Sobolev-type inequalities for a Coulomb-plus-quadratic potential in three dimensions

(a) A particle in three dimensions has H = −∇² + V with V = 4r² − 10/r (ħ²/2m = 1). E₀ is its lowest energy. Bound E₀ from below by integrals over the classically allowed region.
(b) E₀ is its lowest energy with angular momentum ℓ = 1. The rest is as in (a).
(c) E₀ is its lowest energy with angular momentum ℓ = 3. The rest is as in (a).

Bounds are rounded outwards (lower ones down, upper ones up), and integrals are rounded up. Gaps and percentages come from the rounded numbers as printed.

(a) The ground state has no node, so work among radial states. Here ∇²ψ = ψ″ + 2ψ′/r, with weight r².

On the line, a well −v binds with energy at most κ², where κ^(2p − 1) = Cₚ∫vᵖ, C₁ = 1/2, C₂ = 3/16 and C₃ = 5/36 (Keller's sharp form of Sobolev's inequality). In the variable ln r, H ≥ μ says that the well r²(μ − V) binds with κ ≤ 1/2. V increases, so for μ = V(R) it is enough that Cₚ∫r^(2p − 1)(μ − V)ᵖ dr over (0, R) is at most (1/2)^(2p − 1).

With r = Rs, μ − V = a(1 − s²) + b(1/s − 1), where a = 4R² and b = 10/R. Let Iₚ = ∫r^(2p − 1)(μ − V)ᵖ over (0, R).

I₁ = R²(a/4 + b/2) = R⁴ + 5R. At R = 0.195, with each term rounded up, that is at most 0.0015 + 0.975 = 0.9765, within the allowed 1, so E₀ ≥ 4·0.195² − 10/0.195 > −51.13.

I₂ = R⁴(a²/24 + ab/10 + b²/12) = 2R⁸/3 + 4R⁵ + 25R²/3. At R = 0.275, with each term rounded up, that is at most 0.0001 + 0.0063 + 0.6303 = 0.6367, within the allowed 2/3, so E₀ ≥ 4·0.275² − 10/0.275 > −36.07.

I₃ = R⁶(a³/120 + 11a²b/420 + 9ab²/280 + b³/60) = 8R¹²/15 + 88R⁹/21 + 90R⁶/7 + 50R³/3. At R = 0.235, with each term rounded up, that is at most 0.0001 + 0.0001 + 0.0022 + 0.2163 = 0.2187, within the allowed 9/40, so E₀ ≥ 4·0.235² − 10/0.235 > −42.34.

Upper bound. The mean energy of any trial state is at least E₀. The state ψ = e^(−ar) has ⟨rⁿ⁺¹⟩/⟨rⁿ⟩ = (n + 3)/(2a), and kinetic energy a². So ⟨H⟩ = a² + 12/a² − 10a, which has a minimum near a = 5.09, and a = 5 gives E₀ ≤ 25 + 12/25 − 50 = −613/25 = −24.52.

So −36.07 ≤ E₀ ≤ −24.52, a gap of 45% of the kinetic energy (25.9). Numerically (uncertified) E₀ ≈ −24.535. On the same scale the lower bounds −51.13, −36.07 and −42.34 miss it by 103%, 45% and 69%, and the upper by 0.058%.

(b) Writing ψ = rYf(r), with Y a spherical harmonic, makes f a radial function in 5 dimensions, with ∇²f = f″ + 4f′/r and weight r⁴.

In the variable ln r, H ≥ μ says that the well r²(μ − V) binds with κ ≤ 3/2. V increases, so for μ = V(R) it is enough that Cₚ∫r^(2p − 1)(μ − V)ᵖ dr over (0, R) is at most (3/2)^(2p − 1).

With r = Rs, μ − V = a(1 − s²) + b(1/s − 1), where a = 4R² and b = 10/R.

I₁ = R²(a/4 + b/2) = R⁴ + 5R. At R = 0.55, with each term rounded up, that is at most 0.092 + 2.75 = 2.842, within the allowed 3, so E₀ ≥ 4·0.55² − 10/0.55 = −18669/1100 > −16.98.

I₂ = R⁴(a²/24 + ab/10 + b²/12) = 2R⁸/3 + 4R⁵ + 25R²/3. At R = 1.1, with each term rounded up, that is at most 1.43 + 6.45 + 10.09 = 17.97, within the allowed 18, so E₀ ≥ 4·1.1² − 10/1.1 = −1169/275 > −4.26.

I₃ = R⁶(a³/120 + 11a²b/420 + 9ab²/280 + b³/60) = 8R¹²/15 + 88R⁹/21 + 90R⁶/7 + 50R³/3. At R = 1.09, with each term rounded up, that is at most 1.51 + 9.11 + 21.57 + 21.59 = 53.78, within the allowed 2187/40, so E₀ ≥ 4·1.09² − 10/1.09 > −4.43.

Upper bound. The state f = e^(−ar) has ⟨rⁿ⁺¹⟩/⟨rⁿ⟩ = (n + 5)/(2a), and kinetic energy a². So ⟨H⟩ = a² + 30/a² − 5a, which has a minimum near a = 3.32, and a = 7/2 gives E₀ ≤ 49/4 + 120/49 − 35/2 = −549/196 < −2.80.

A more flexible state does better. Take f = (1 + 9r/2)φ with φ = e^(−9r/2), so that f′/φ = −81r/4. Averaging over the normalized φ², ⟨rⁿ⁺¹⟩/⟨rⁿ⟩ = (n + 5)/9, so ⟨1/r⟩ = 9/4, ⟨r⟩ = 5/9, ⟨r²⟩ = 10/27, ⟨r³⟩ = 70/243 and ⟨r⁴⟩ = 560/2187. Then
  norm = ⟨81r²/4 + 9r + 1⟩ = 15/2 + 5 + 1 = 27/2
  kinetic = ⟨6561r²/16⟩ = 1215/8
  potential = ⟨81r⁴ + 36r³ + 4r² − 405r/2 − 90 − 10/r⟩ = 560/27 + 280/27 + 40/27 − 225/2 − 90 − 45/2 = −5195/27
and E₀ ≤ (1215/8 − 5195/27)/(27/2) = −8755/2916 < −3.00.

So −4.26 ≤ E₀ ≤ −3.00, a gap of 12% of the kinetic energy (10.6). Numerically (uncertified) E₀ ≈ −3.050. On the same scale the lower bounds −16.98, −4.26 and −4.43 miss it by 131%, 11% and 13%, and the upper bounds −2.80 and −3.00 by 2.4% and 0.47%.

(c) Writing ψ = r³Yf(r), with Y a spherical harmonic, makes f a radial function in 9 dimensions, with ∇²f = f″ + 8f′/r and weight r⁸.

In the variable ln r, H ≥ μ says that the well r²(μ − V) binds with κ ≤ 7/2. V increases, so for μ = V(R) it is enough that Cₚ∫r^(2p − 1)(μ − V)ᵖ dr over (0, R) is at most (7/2)^(2p − 1).

With r = Rs, μ − V = a(1 − s²) + b(1/s − 1), where a = 4R² and b = 10/R.

I₁ = R²(a/4 + b/2) = R⁴ + 5R. At R = 1.1, with each term rounded up, that is at most 1.465 + 5.5 = 6.965, within the allowed 7, so E₀ ≥ 4·1.1² − 10/1.1 = −1169/275 > −4.251.

I₂ = R⁴(a²/24 + ab/10 + b²/12) = 2R⁸/3 + 4R⁵ + 25R²/3. At R = 1.88, with each term rounded up, that is at most 104.1 + 94 + 29.5 = 227.6, within the allowed 686/3, so E₀ ≥ 4·1.88² − 10/1.88 > 8.818.

I₃ = R⁶(a³/120 + 11a²b/420 + 9ab²/280 + b³/60) = 8R¹²/15 + 88R⁹/21 + 90R⁶/7 + 50R³/3. At R = 1.93, with each term rounded up, that is at most 1425 + 1557 + 665 + 120 = 3767, within the allowed 151263/40, so E₀ ≥ 4·1.93² − 10/1.93 > 9.718.

Upper bound. The state f = e^(−a²r²/2) has ⟨rⁿ⁺²⟩/⟨rⁿ⟩ = (n + 9)/(2a²) and ⟨r⟩ = 128/(35√π·a), and kinetic energy 9a²/2. So ⟨H⟩ = 9a²/2 + 18/a² − 64a/(7√π), which has a minimum near a = 1.58, and a = 8/5 gives E₀ ≤ 288/25 + 225/32 − 512/(35√π) < 10.298.

A more flexible state does better. Take f = (1 − r/3)φ with φ = r² e^(−13r/3), so that f′/φ = 13r/9 − 16/3 + 2/r. Averaging over the normalized φ², ⟨rⁿ⁺¹⟩/⟨rⁿ⟩ = 3(n + 13)/26, so ⟨1/r²⟩ = 169/297, ⟨1/r⟩ = 13/18, ⟨r⟩ = 3/2, ⟨r²⟩ = 63/26, ⟨r³⟩ = 2835/676 and ⟨r⁴⟩ = 17010/2197. Then
  norm = ⟨r²/9 − 2r/3 + 1⟩ = 7/26 − 1 + 1 = 7/26
  kinetic = ⟨169r²/81 − 416r/27 + 308/9 − 64/(3r) + 4/r²⟩ = 91/18 − 208/9 + 308/9 − 416/27 + 676/297 = 601/198
  potential = ⟨4r⁴/9 − 8r³/3 + 4r² − 10r/9 + 20/3 − 10/r⟩ = 7560/2197 − 1890/169 + 126/13 − 5/3 + 20/3 − 65/9 = −5384/19773
and E₀ ≤ (601/198 − 5384/19773)/(7/26) < 10.263.

So 9.718 ≤ E₀ ≤ 10.263, a gap of 4.8% of the kinetic energy (11.3). Numerically (uncertified) E₀ ≈ 10.2360. On the same scale the lower bounds −4.251, 8.818 and 9.718 miss it by 128%, 13% and 4.6%, and the upper bounds 10.298 and 10.263 by 0.55% and 0.24%.